Choosing operators to bound an ionization energy: 8 electrons in 6 orbitals of methaneselenol with its C–Se bond stretched to 2.90 Å

Methaneselenol (CH₄Se, SMILES C[SeH]), with its C–Se bond stretched from 1.96 to 2.90 Å. Bond lengths in Å: C–H5 1.09. We keep 8 electrons in 6 localized RHF/def2-SVP orbitals, and freeze the other 36. Filled in the mean field: 1 = σ(C–H5), 2 = s(Se), 3 = p(Se), 4 = σ(C–Se). Empty: 5 = σ*(C–Se), 6 = σ*(C–H5).

Let a_p and b_p remove an up and a down electron from orbital p, and E_pq = a_p†a_q + b_p†b_q. Then H = Σ h_pq E_pq + ½ Σ (pq|rs) (E_pq E_rs − δ_qr E_ps) is defined by these rounded integrals, with h_pq = h_qp and (pq|rs) = (qp|rs) = (rs|pq). Any others are set to zero. That can drop small repulsion integrals, apart from their mean field, which we add to h. With that and the rounding, this H is only a model of the active space. Energies are in millihartree.
h11 = −2636, h22 = −2866, h33 = −2411, h44 = −2487, h55 = −2347, h66 = −1734, h12 = −1, h13 = 6, h14 = −61, h15 = −70, h16 = −143, h24 = −137, h25 = 87, h45 = 75, h46 = −23, h56 = −75
(11|11) = 706, (11|22) = 155, (11|33) = 161, (11|44) = 295, (11|55) = 376, (11|66) = 636, (22|22) = 513, (22|33) = 418, (22|44) = 315, (22|55) = 286, (22|66) = 154, (33|33) = 422, (33|44) = 299, (33|55) = 268, (33|66) = 159, (44|44) = 374, (44|55) = 368, (44|66) = 288, (55|55) = 421, (55|66) = 369, (66|66) = 629
(14|14) = 14, (15|15) = 25, (16|16) = 151, (23|23) = 83, (24|24) = 39, (25|25) = 36, (34|34) = 15, (35|35) = 11, (45|45) = 130, (46|46) = 10, (56|56) = 20
(11|14) = −7, (11|16) = 6, (11|24) = 14, (11|25) = −22, (11|45) = 138, (11|46) = 24, (22|14) = 6, (22|15) = 9, (22|16) = 12, (22|24) = −9, (22|25) = 9, (22|45) = −108, (22|46) = −7, (22|56) = 7, (33|14) = 7, (33|15) = 9, (33|16) = 11, (33|24) = 6, (33|45) = −88, (33|56) = 7, (44|14) = 16, (44|15) = 17, (44|16) = 48, (44|24) = 32, (44|25) = −29, (44|45) = 10, (44|56) = 6, (55|14) = 12, (55|15) = 12, (55|16) = 83, (55|24) = 18, (55|25) = −22, (55|45) = 74, (66|14) = −8, (66|16) = −12, (66|24) = 14, (66|25) = −21, (66|45) = 134, (66|46) = 21
(14|15) = 18, (14|16) = 13, (14|46) = 7, (14|56) = 12, (15|16) = 7, (15|46) = 11, (15|56) = 19, (16|45) = 43, (16|46) = −9, (23|34) = 8, (23|35) = −6, (24|25) = −37, (25|45) = −7, (34|35) = −12, (45|46) = 6, (46|56) = 13

Let E₁ be the lowest energy of this finite-basis H for 8 electrons with total spin 0 (sector 1), and E₂ that for 7 electrons with total spin 1/2 (sector 2), in the same orbitals. To bound E₂ − E₁ we need both energies from both sides. ⟨H⟩ is linear in the moments γ_pq = ⟨E_pq⟩ and Γ(pq|rs) = ⟨E_pq E_rs⟩ − δ_qr γ_ps, the spin-free one- and two-electron reduced density matrices (RDMs). As H is real, we can take the state to be real, with γ_pq = γ_qp and Γ(pq|rs) = Γ(rs|pq) = Γ(qp|sr). Minimizing ⟨H⟩ over all values of the moments that meet a chosen set of necessary conditions is a semidefinite program, and gives a lower bound (the variational 2-RDM method, or bootstrap).

Our operators are the excitations E_pq, the triplet excitations M_pq = √6 b_p†a_q, the singlet pairs S_pq = b_q a_p + b_p a_q, the triplet pairs T_pq = √6 a_q a_p, the hole pairs S† and T†, and c_p = √2 a_p and c†. The square roots only clear fractions. Averaging a state over all directions of its spin leaves γ and Γ unchanged, so we always do so, for trial states too. Then γ and Γ determine the averages of our operators' products. Normal ordering gives
⟨S_pq†S_rs⟩ = Γ(pr|qs) + Γ(ps|qr)
⟨T_pq†T_rs⟩ = Γ(pr|qs) − Γ(ps|qr)
For holes, add 2δ_pq w_rs + 2δ_rs w_pq − δ_ps w_rq − δ_rq w_ps to each Γ(pq|rs), where w = δ − γ.

The N-representability conditions that we impose are:
- Sum rules, two for the number of electrons and one for the total spin: in sector 1, Σ γ_pp = 8, Σ_r Γ(pq|rr) = 7γ_pq and Σ_r Γ(pr|rq) = −2γ_pq, and in sector 2, Σ γ_pp = 7, Σ_r Γ(pq|rr) = 6γ_pq and Σ Γ(pq|qp) = −12.
- Box bounds: 0 ≤ γ_pp ≤ 2, 0 ≤ Γ(pp|qq) ≤ 4, and any other γ is within ±1 and Γ within ±2.
- ⟨A†A⟩ ≥ 0 for each single operator A above.
- The square O†O has ⟨O†O⟩ ≥ 0 for every real combination O of the operators in a chosen basis, so that their moment matrix ⟨A†B⟩ is positive semidefinite. It has a block for each type of operator, and the constant 1 counts as type E. Complete blocks give the P (S, T), Q (S†, T†) and G (E, M) conditions.

This H is small enough to diagonalize, so we do that first. To make a trial state for each sector, we take the main kets of its exact lowest state, and optimize and round their amplitudes. Each trial state, which we don't normalize, gives an upper bound. In its kets, pq creates the singlet pair a_p†b_q† + a_q†b_p†, pp creates a_p†b_p†, and a lone p creates a_p†.
ψ₁ = 100|11 22 33 44⟩ − 32|11 22 33 55⟩ − 9|22 33 44 66⟩ + 7|11 22 33 45⟩ − 4|11 24 33 55⟩ + 3|22 33 55 66⟩ − 2|11 22 33 56⟩ − 2|11 25 33 44⟩ − 2|11 33 44 55⟩ + 2|14 22 33 56⟩ + |11 22 33 46⟩ − |14 22 33 66⟩ − |16 22 33 45⟩ + |16 22 33 55⟩ − |22 33 44 55⟩ − |22 33 45 66⟩
Its energy is U₁ ≈ −12575.481, and its correlation energy, counted from its first ket, is 60. The orbitals hold 1.98, 2.00, 2.00, 1.80, 0.20 and 0.02 electrons.

ψ₂ = 100|11 22 44 3⟩ − 18|11 22 55 3⟩ − 11|11 22 45 3⟩ + 9|11 22 34 5⟩ − 9|22 44 66 3⟩ + 3|15 22 44 3⟩ − 3|16 22 45 3⟩ − 3|22 44 55 3⟩ − 2|11 24 55 3⟩ + 2|16 22 44 3⟩ + 2|16 22 55 3⟩ + 2|22 55 66 3⟩ − |11 22 56 3⟩ − |15 22 46 3⟩ − |22 34 66 5⟩ − |22 44 56 3⟩
Its energy is U₂ ≈ −12252.088. The orbitals hold 1.98, 2.00, 1.00, 1.88, 0.12 and 0.02 electrons. We also solve each sector with complete blocks beforehand, and use those bounds and the exact energies to decide when to stop.

Each sector's gap is its U minus its lower bound, a gain is a rise of that bound, and the window on E₂ − E₁ is the sum of the two gaps. We use one basis for both sectors. We start from 73 operators, and add 3 by a quick search in sector 1 that, after each solve, takes the candidate with the highest estimated gain per operator. That gives this basis:
Complete blocks: E, M
Block S†: S22†, S44†, S55†
The bounds are then −12583.94 and −12285.3.

At each step we look for single operators or groups of up to three that would rule out either sector's minimizer, and shortlist them by cheap estimates that use the trial states. We try each candidate by solving both sectors again, and keep the one that narrows the window most per operator. Those that we show or work through are picked afterwards: the winner, the best for each sector alone, and a sample that favours the better ones. We give each with the lowest eigenvalue that its block would have at each sector's minimizer. It can gain only where that is negative. Choices are made before rounding, and ties or very near ties are broken arbitrarily. Gains, losses and computed bounds follow from the rounded gaps, so a very small gain or loss shows as zero. Moments, matrix entries, weights and other diagnostics are each rounded from unrounded values, so they can disagree in the last digits, or show as zero when small. Numbers are computed in floating point unless they are called proved. Proved bounds are rounded outwards, and their differences come from the printed numbers. By the minimizer we mean the optimal moments, taken near their analytic centre if they aren't unique.

The dual solution is a certificate: it writes ⟨H⟩ as the bound plus nonnegative terms, such as weighted squares. A term's slack is its value in ψ, so the slacks add up to the gap and show where the bound, or ψ, falls short. In a tight certificate, an operator's square can therefore have a large weight only if the operator nearly annihilates ψ. A certificate's split into squares isn't unique, so squares that we quote in different places can come from different splits.

Step 1. The gaps are 8.46 and 33.2. We try 21 candidates, and show 10.
The minimizer in sector 2 has Γ(34|34) = −0.45 (0.00 in ψ₂; coefficient 15 in ⟨H⟩, counting every term with this moment), γ33 = 1.14 (1.00 in ψ₂), γ44 = 1.66, Γ(33|33) = 0.28 and Γ(44|44) = 1.51. For O = S33† + 0.8 S44†,
⟨O†O⟩ = [4 − 4γ33 + 2Γ(33|33)] + 0.64[4 − 4γ44 + 2Γ(44|44)] + 3.2Γ(34|34) = 0.00 + 0.24 − 1.44 = −1.20, against 0.08 in ψ₂.
add | eigenvalue in sector 1 | in sector 2 | gain in sector 1 | in sector 2
S11, S44, S55 | 0.027 | −0.13 | 0.00 | 0.7
S11† | −0.086 | −0.072 | 0.44 | 0.2
S13† | −0.00032 | −0.010 | 0.00 | 0.1
S25† | −0.0065 | −0.040 | 0.46 | 1.9
S26† | −0.00081 | −0.0047 | 0.02 | 0.1
S33† | −0.15 | −1.0 | 1.23 | 11.6
S45† | −0.041 | −0.11 | 0.70 | 3.2
S56† | −0.0022 | −0.00056 | 0.05 | 0.0
T15, T16 | −0.0067 | −0.011 | 0.21 | 0.9
T45†, T46† | −0.0048 | 0.40 | 0.16 | 0.0
We keep S33†, which puts a singlet pair into p(Se). The new certificate in sector 2 has S33† in the square of S33† + 0.97 S22† + 0.11 S44† + 0.06 S55†, with weight 21, and its cross terms with S33† supply all of the coefficient 83 of Γ(23|23) in ⟨H⟩.

Step 2. The gaps are 7.23 and 21.63. We try 21 candidates, and show 11.
The minimizer in sector 2 has Γ(24|25) = 0.04 (0.00 in ψ₂; coefficient −74 in ⟨H⟩) and γ55 = 0.25 (0.12 in ψ₂). For A = S22†, B = S45† and C = S55†,
⟨A†A⟩ = 4 − 4γ22 + 2Γ(22|22) = 0.008
⟨A†B⟩ = 2Γ(24|25) = 0.082, ⟨B†B⟩ = 2 − γ44 − γ55 + Γ(44|55) + Γ(45|54) = 0.18
⟨A†C⟩ = 2Γ(25|25) = −0.09, ⟨B†C⟩ = −2γ45 + 2Γ(45|55) = 0.45, ⟨C†C⟩ = 4 − 4γ55 + 2Γ(55|55) = 3.22
So O = A − 0.6B + 0.1C has ⟨O†O⟩ = −0.065, against 0.0016 in ψ₂.
add | eigenvalue 1 | eigenvalue 2 | gain 1 | gain 2
S11, S66 | −0.0037 | −0.011 | 0.16 | 0.71
S44, S45, S55 | 0.013 | −0.12 | 0.00 | 2.56
S11† | −0.086 | −0.15 | 0.55 | 0.22
S11†, S45†, S66† | −0.15 | −0.18 | 2.90 | 4.69
S11†, S66† | −0.13 | −0.18 | 1.31 | 1.17
S12† | −0.0014 | −0.012 | 0.01 | 0.01
S14† | −0.0032 | −0.0059 | 0.02 | 0.02
S26† | −0.0019 | −0.0050 | 0.04 | 0.07
S45† | −0.050 | −0.078 | 0.81 | 2.15
S46† | −0.0014 | −0.0085 | 0.03 | 0.07
S56† | −0.0040 | −0.00020 | 0.10 | 0.01
We keep S45†, which puts a singlet pair into σ(C–Se) and σ*(C–Se). The new certificate in sector 2 has S45† in the square of S22† + 0.19 S33† − 0.16 S45† + 0.1 S44† + …, with weight 111, and its cross terms with S45† supply −71 of the coefficient −74 of Γ(24|25) in ⟨H⟩.

Step 3. The gaps are 6.42 and 19.48. We try 22 candidates, and show 7.
Sector 1. Slack in each block or other part of the certificate, leaving out any that rounds to zero: single operators 0.2, E 3.4, M 2.7, S† 0.1.
Sector 2. Slack by part: single operators 0.8, E 12.0, M 6.3, S† 0.4.
Sector 2. Terms with most slack, taking at most one from each block: the square of E11 + 0.97 E66 + 0.56 E45 − 2.65 + … with weight 338 has 7.4; the square of M14 + 0.97 M15 + 0.4 M16 − 0.3 M11 + … with weight 16 has 2.1.
Sector 2. The off-diagonal moments that lower the minimizer's energy most, relative to ψ₂, are Γ(45|45) = −0.44 (−0.33 in ψ₂; coefficient 130 in ⟨H⟩), Γ(22|45) = −0.42 (−0.47 in ψ₂; coefficient −216 in ⟨H⟩), γ24 = 0.039 (0.006 in ψ₂; coefficient −274 in ⟨H⟩) and Γ(33|45) = −0.19 (−0.23 in ψ₂; coefficient −176 in ⟨H⟩).
The minimizer in sector 1 has Γ(15|15) = −0.17 (−0.02 in ψ₁; coefficient 25 in ⟨H⟩) and Γ(11|11) = 1.968 (1.978 in ψ₁). For A = S11†, B = S55† and C = S66†,
⟨A†A⟩ = 4 − 4γ11 + 2Γ(11|11) = 0.047
⟨A†B⟩ = 2Γ(15|15) = −0.34, ⟨B†B⟩ = 4 − 4γ55 + 2Γ(55|55) = 3.54
⟨A†C⟩ = 2Γ(16|16) = −0.42, ⟨B†C⟩ = 2Γ(56|56) = 0.01, ⟨C†C⟩ = 4 − 4γ66 + 2Γ(66|66) = 3.95
So O = A + 0.1B + 0.1C has ⟨O†O⟩ = −0.030, against 0.030 in ψ₁.
add | eigenvalue 1 | eigenvalue 2 | gain 1 | gain 2
S11† | −0.092 | −0.19 | 1.06 | 0.51
S11†, S66† | −0.14 | −0.22 | 2.09 | 2.54
S15† | −0.0014 | −0.010 | 0.01 | 0.01
S26† | −0.0015 | −0.00027 | 0.03 | 0.00
S36† | −0.00014 | −0.000008 | 0.00 | 0.00
T15, T16 | −0.0060 | −0.0088 | 0.28 | 0.71
T45†, T46† | −0.0055 | 0.26 | 0.25 | 0.00
We keep S11† and S66†. To see why S11† and S66† go together, note that S11†|22 44 66 3⟩ = S66†|11 22 44 3⟩. These kets have amplitudes −9 and 100 in ψ₂, so they cancel in S11† + 0.09 S66†. Its square averages to 0.0047 in ψ₂, against 0.035 for S11† alone. The new certificate in sector 2 has S66† in the square of S11† + 0.1 S45† + 0.1 S66† + 0.08 S44† + …, with weight 72, and its cross terms with S66† supply 29 of the coefficient 151 of Γ(16|16) in ⟨H⟩.

Step 4. The gaps are 4.33 and 16.94. We try 21 candidates, and show 6.
Sector 1. Terms with most slack: the square of E14 + E56 + 0.75 E46 + 0.68 E15 + … with weight 31 has 1.2; the square of M45 + 0.98 M66 + 0.79 M16 + 0.73 M46 + … with weight 11 has 0.5; the square of S11† + 0.4 S22† + 0.27 S44† + 0.15 S55† + … with weight 48 has 0.5.
The minimizer in sector 2 has Γ(33|44) = 1.74 (1.88 in ψ₂) and γ33 = 1.10 (1.00 in ψ₂). For A = S34† and B = S35†,
⟨A†A⟩ = 2 − γ33 − γ44 + Γ(33|44) + Γ(34|43) = 0
⟨A†B⟩ = −γ45 + Γ(33|45) + Γ(34|53) = 0.42, ⟨B†B⟩ = 2 − γ33 − γ55 + Γ(33|55) + Γ(35|53) = 0.85
So O = A − 0.4B has ⟨O†O⟩ = −0.20, against 0.045 in ψ₂.
add | eigenvalue 1 | eigenvalue 2 | gain 1 | gain 2
S44, S45, S55 | 0.0085 | −0.10 | 0.00 | 3.06
S23† | −0.00046 | −0.00066 | 0.00 | 0.00
S25† | −0.00091 | −0.010 | 0.01 | 0.11
S34†, S35† | −0.00046 | −0.17 | 0.00 | 2.41
S46† | −0.0024 | −0.0031 | 0.07 | 0.13
T15, T16 | −0.0055 | −0.0085 | 0.34 | 0.69
We keep S34† and S35†. Note that S34†|11 22 34 5⟩ = 2 S35†|11 22 44 3⟩ and S34†|11 22 45 3⟩ = −S35†|11 22 44 3⟩. In ψ₂, |11 22 34 5⟩, |11 22 45 3⟩ and |11 22 44 3⟩ have amplitudes 9, −11 and 100, so they cancel in S34† − 0.29 S35†. Its square averages to 0.033 in ψ₂, against 0.11 for S34† alone. The new certificate in sector 2 has S35† in the square of S34† − 0.37 S35† + …, with weight 17, and its cross terms with S35† supply −12 of the coefficient −24 of Γ(34|53) in ⟨H⟩.

Step 5. The gaps are 4.33 and 14.53. We try 18 candidates, and show 8.
Sector 1. Slack by part: single operators 0.17, E 2.31, M 1.31, S† 0.54.
Sector 1. Off the diagonal, the energy is lowered most by Γ(11|45) = 0.153 (0.164 in ψ₁; coefficient 276 in ⟨H⟩), Γ(16|16) = −0.192 (−0.179 in ψ₁; coefficient 151 in ⟨H⟩), Γ(15|15) = −0.09 (−0.02 in ψ₁; coefficient 25 in ⟨H⟩) and γ56 = 0.021 (0.012 in ψ₁; coefficient −150 in ⟨H⟩).
The minimizer in sector 2 has Γ(45|45) = −0.40 (−0.33 in ψ₂; coefficient 130 in ⟨H⟩), Γ(45|55) = 0.030 (0.049 in ψ₂; coefficient 148 in ⟨H⟩), Γ(44|44) = 1.63 (1.82 in ψ₂), Γ(44|45) = −0.26, Γ(44|55) = 0.09, Γ(45|54) = 0.00 and Γ(55|55) = 0.049. For O = S55 + 0.5 S45 + 0.3 S44,
⟨O†O⟩ = 2Γ(55|55) + 0.25[Γ(44|55) + Γ(45|54)] + 0.18Γ(44|44) + 2Γ(45|55) + 1.2Γ(45|45) + 0.6Γ(44|45) = 0.098 + 0.023 + 0.293 + 0.060 − 0.480 − 0.156 = −0.162, against 0.016 in ψ₂.
add | eigenvalue 1 | eigenvalue 2 | gain 1 | gain 2
S44, S45, S55 | 0.0084 | −0.13 | 0.00 | 2.35
S12† | −0.0044 | −0.024 | 0.01 | 0.02
S13† | −0.00048 | −0.031 | 0.00 | 0.03
S23† | −0.00032 | −0.0017 | 0.00 | 0.01
S24† | −0.0014 | −0.072 | 0.02 | 0.34
S26† | −0.0016 | −0.0023 | 0.05 | 0.02
S56† | −0.0048 | −0.0051 | 0.17 | 0.19
T15, T16 | −0.0055 | −0.0086 | 0.34 | 0.70
We keep S44, S45 and S55. Note that S55|11 22 55 3⟩ = S44|11 22 44 3⟩. These kets have amplitudes −18 and 100 in ψ₂, so they cancel in S55 + 0.18 S44. Its square averages to 0.011 in ψ₂, against 0.13 for S55 alone. The new certificate in sector 2 has S44 in the square of S45 + 0.94 S55 + 0.36 S44, with weight 23, and its cross terms with S44 supply 32 of the coefficient 130 of Γ(45|45) in ⟨H⟩.

Step 6. The gaps are 4.33 and 12.18. We try 22 candidates, and show 10.
The minimizer in sector 1 has Γ(11|66) = 0.0014 (0.0048 in ψ₁) and Γ(11|56) = 0.039 (0.024 in ψ₁; coefficient 0 in ⟨H⟩). For A = T16 and B = T15,
⟨A†A⟩ = Γ(11|66) − Γ(16|61) = 0
⟨A†B⟩ = Γ(11|56) − Γ(15|61) = 0.058, ⟨B†B⟩ = Γ(11|55) − Γ(15|51) = 0.61
So O = A − 0.1B has ⟨O†O⟩ = −0.0055, against 0.0041 in ψ₁.
add | eigenvalue 1 | eigenvalue 2 | gain 1 | gain 2
S11 | 0.0073 | −0.014 | 0.00 | 0.50
S11, S66 | −0.076 | −0.080 | 0.78 | 1.15
S66 | −0.041 | −0.027 | 0.23 | 0.21
S16† | −0.0030 | −0.0027 | 0.03 | 0.01
S23† | −0.00032 | −0.0048 | 0.00 | 0.03
S24† | −0.0014 | −0.050 | 0.02 | 0.25
S25† | −0.00091 | −0.0041 | 0.01 | 0.02
T14, T15, T16 | −0.0056 | −0.0080 | 0.37 | 0.52
T15, T16 | −0.0055 | −0.0062 | 0.34 | 0.42
T45†, T46† | −0.0052 | 0.081 | 0.32 | 0.00
We keep S11 and S66. Note that S66|22 44 66 3⟩ = S11|11 22 44 3⟩. These kets have amplitudes −9 and 100 in ψ₂, so they cancel in S66 + 0.09 S11. Its square averages to 0.00068 in ψ₂, against 0.031 for S66 alone. The new certificate in sector 2 has S11 in the square of S66 + 0.77 S45 + 0.74 S55 + 0.15 S11 + …, with weight 21, and its cross terms with S11 supply 9.2 of the coefficient 25 of Γ(15|15) in ⟨H⟩.

Step 7. The gaps are 3.55 and 11.03. We try 23 candidates, and show 6.
Sector 2. Slack by part: single operators 0.2, E 6.3, M 2.6, S 0.5, S† 1.4.
The minimizer in sector 2 has Γ(15|65) = −0.0130 (−0.001 in ψ₂; coefficient 38 in ⟨H⟩), Γ(45|45) = −0.383 (−0.33 in ψ₂; coefficient 130 in ⟨H⟩), Γ(11|66) = 0.002, Γ(14|64) = 0.000, Γ(16|61) = 0.002, Γ(44|44) = 1.78 and Γ(55|55) = 0.092. For O = S16 + 0.8 S55 + 0.2 S44,
⟨O†O⟩ = [Γ(11|66) + Γ(16|61)] + 1.28Γ(55|55) + 0.08Γ(44|44) + 3.2Γ(15|65) + 0.8Γ(14|64) + 0.64Γ(45|45) = 0.004 + 0.118 + 0.142 − 0.042 + 0.000 − 0.245 = −0.023, against 0.022 in ψ₂.
add | eigenvalue 1 | eigenvalue 2 | gain 1 | gain 2
S15 | −0.00010 | −0.00018 | 0.00 | 0.00
S16 | −0.0029 | −0.020 | 0.08 | 0.49
S24 | −0.0017 | −0.0083 | 0.01 | 0.29
S56 | −0.00015 | −0.0024 | 0.00 | 0.03
S24† | −0.0026 | −0.049 | 0.03 | 0.26
T16†, T45†, T46† | −0.012 | 0.036 | 0.53 | 0.00
We keep S16, which takes a singlet pair from σ(C–H5) and σ*(C–H5). Since S16 takes an electron from the nearly empty σ*(C–H5), it nearly annihilates ψ₂, and its square averages to only 0.0076 there. The new certificate in sector 2 has S16 in the square of S16 − 0.61 S66 + 0.41 S45 + 0.24 S55 + …, with weight 49.

Step 8. The gaps are 3.47 and 10.54. We try 24 candidates, and show 7.
The minimizer in sector 1 has Γ(11|66) = 0.0013 (0.0048 in ψ₁) and Γ(11|56) = 0.036 (0.024 in ψ₁; coefficient 0 in ⟨H⟩). For A = T16 and B = T15,
⟨A†A⟩ = Γ(11|66) − Γ(16|61) = 0
⟨A†B⟩ = Γ(11|56) − Γ(15|61) = 0.054, ⟨B†B⟩ = Γ(11|55) − Γ(15|51) = 0.62
So O = A − 0.1B has ⟨O†O⟩ = −0.0046, against 0.0041 in ψ₁.
add | eigenvalue 1 | eigenvalue 2 | gain 1 | gain 2
S14, S15, S24 | −0.0030 | −0.017 | 0.14 | 0.68
S12† | −0.0010 | −0.0012 | 0.01 | 0.01
S24† | −0.0026 | −0.051 | 0.03 | 0.26
S36† | −0.000009 | −0.0011 | 0.00 | 0.02
S56† | −0.0037 | −0.0091 | 0.12 | 0.30
T15, T16 | −0.0047 | −0.0044 | 0.28 | 0.33
T16†, T45†, T46† | −0.0095 | 0.030 | 0.46 | 0.00
We keep S56†, which puts a singlet pair into σ*(C–Se) and σ*(C–H5).

Step 9. The gaps are 3.35 and 10.24. We try 24 candidates, and show 9.
Sector 2. Terms with most slack: the square of E66 + 0.97 E11 + 0.48 E45 − 2.22 + … with weight 337 has 3.4; the square of M16 + 0.74 M66 − 0.68 M14 + 0.49 M11 + … with weight 23 has 0.9.
The minimizer in sector 1 has Γ(11|66) = 0.001 (0.005 in ψ₁) and Γ(14|65) = −0.007 (−0.001 in ψ₁; coefficient 24 in ⟨H⟩). For A = T16, B = T45 and C = T15,
⟨A†A⟩ = Γ(11|66) − Γ(16|61) = 0
⟨A†B⟩ = Γ(14|65) − Γ(15|64) = −0.010, ⟨B†B⟩ = Γ(44|55) − Γ(45|54) = 0.03
⟨A†C⟩ = Γ(11|56) − Γ(15|61) = 0.050, ⟨B†C⟩ = Γ(14|55) − Γ(15|54) = 0.00, ⟨C†C⟩ = Γ(11|55) − Γ(15|51) = 0.62
So O = A + 0.3B − 0.1C has ⟨O†O⟩ = −0.0071, against 0.0049 in ψ₁.
add | eigenvalue 1 | eigenvalue 2 | gain 1 | gain 2
S14 | −0.00037 | −0.0040 | 0.01 | 0.17
S15 | −0.0011 | −0.0016 | 0.07 | 0.06
S24 | −0.0024 | −0.0086 | 0.03 | 0.28
S56 | −0.00089 | −0.0049 | 0.02 | 0.10
S12† | −0.0011 | −0.0023 | 0.01 | 0.00
S24† | −0.0021 | −0.052 | 0.03 | 0.25
T15, T16 | −0.0040 | −0.0048 | 0.22 | 0.37
T15, T16, T45 | −0.0067 | −0.012 | 0.36 | 0.63
T16†, T45†, T46† | −0.010 | 0.030 | 0.41 | 0.00
We keep T15, T16 and T45. The new certificate in sector 2 has T15 in the square of T16 + 0.11 T45 − 0.07 T15, with weight 130.

Step 10. The gaps are 2.993 and 9.61. We try 27 candidates, and show 7.
Sector 1. Terms with most slack: the square of E66 + 0.99 E11 + 0.5 E16 − 2.2 + … with weight 208 has 0.7; the square of M16 + 0.52 M11 + 0.51 M66 − 0.2 M46 + … with weight 67 has 0.5; the square of T16 + 0.15 T45 − 0.08 T15 with weight 102 has 0.34.
Sector 1. Off the diagonal, the energy is lowered most by Γ(11|45) = 0.154 (0.164 in ψ₁; coefficient 276 in ⟨H⟩), γ24 = 0.032 (0.027 in ψ₁; coefficient −274 in ⟨H⟩) and Γ(16|44) = −0.018 (−0.004 in ψ₁; coefficient 96 in ⟨H⟩).
The minimizer in sector 1 has Γ(15|46) = −0.06 (−0.02 in ψ₁; coefficient 22 in ⟨H⟩). For A = S14† and B = S56†,
⟨A†A⟩ = 2 − γ11 − γ44 + Γ(11|44) + Γ(14|41) = 0.0069
⟨A†B⟩ = Γ(15|46) + Γ(16|45) = −0.132, ⟨B†B⟩ = 2 − γ55 − γ66 + Γ(55|66) + Γ(56|65) = 1.78
So O = A + 0.07B has ⟨O†O⟩ = −0.0029, against 0.0029 in ψ₁.
add | eigenvalue 1 | eigenvalue 2 | gain 1 | gain 2
S14, S15, S24 | −0.0044 | −0.015 | 0.077 | 0.50
S14, S56 | −0.0054 | −0.010 | 0.143 | 0.23
S15 | −0.00095 | −0.0013 | 0.020 | 0.03
S24 | −0.0034 | −0.0077 | 0.037 | 0.26
S25 | −0.0015 | −0.00018 | 0.015 | 0.00
S14† | −0.0058 | −0.0064 | 0.099 | 0.01
S24† | −0.0016 | −0.052 | 0.019 | 0.27
We keep S24, which takes a singlet pair from s(Se) and σ(C–Se). The new certificate in sector 2 has S24 in the square of S45 + 0.81 S55 + 0.54 S16 − 0.06 S24 + …, with weight 34, and its cross terms with S24 supply −6.3 of the coefficient −14 of Γ(25|45) in ⟨H⟩.

With 17 operators added, the gaps are 2.956 and 9.35. We stop here, because little is left to gain in this way. Complete blocks would leave 2.328 and 8.16. This is what each of the earlier choices is now worth:
operators | loss in sector 1 if removed | in sector 2
S33† | 1.35 | 10.69
S45† | 1.20 | 2.27
S11†, S66† | 1.40 | 2.44
S34†, S35† | 0.014 | 1.51
S44, S45, S55 | 0.86 | 4.02
S11, S66 | 0.86 | 1.33
S16 | 0.031 | 0.72
S56† | 0.06 | 0.33
T15, T16, T45 | 0.36 | 0.61

The sum-of-squares certificate for the conditions that we chose, rounded to rational numbers and verified in exact arithmetic, proves E₁ ≥ −12578.438. These are some of its main squares:
weight | operator | slack
431 | E16 + 0.15 E11 + 0.13 E55 − 0.48 + … | 0.27
310 | E66 + 0.98 E11 + 0.42 E45 − 2.2 + … | 0.49
81 | E24 + 0.46 E44 − 0.41 E25 − 1.44 + … | 0.05
20 | M45 − 0.5 M55 − 0.29 M54 − 0.22 M21 + … | 0.09
Since E16 puts an electron into the nearly full σ(C–H5), it nearly annihilates ψ₁, and its square averages to only 0.020 there.

The sum-of-squares certificate for the conditions that we chose, rounded to rational numbers and verified in exact arithmetic, proves E₂ ≥ −12261.44. These are some of its main squares:
weight | operator | slack
389 | E16 + 0.22 E66 + 0.18 E11 − 0.56 + … | 0.4
312 | E66 + E11 + 0.49 E45 − 2.31 + … | 3.1
72 | M16 + 0.44 M66 + 0.43 M11 − 0.13 M55 + … | 0.4
34 | S45 + 0.82 S55 + 0.5 S16 + 0.32 S44 + … | 0.3
The sum E11 + E66 counts the electrons in σ(C–H5) and σ*(C–H5) together, and that number fluctuates much less than its parts: its variance is 0.0052 in ψ₂, against 0.035 for E66 alone.

With the trial states, we have proved −12578.44 ≤ E₁ ≤ −12575.48 and −12261.44 ≤ E₂ ≤ −12252.08, and so 314.04 ≤ E₂ − E₁ ≤ 326.36. In particular, sector 1 is the lower. This holds for this rounded H, and is not a bound for the real molecule. Our earlier diagonalization gave E₂ − E₁ ≈ 322.98.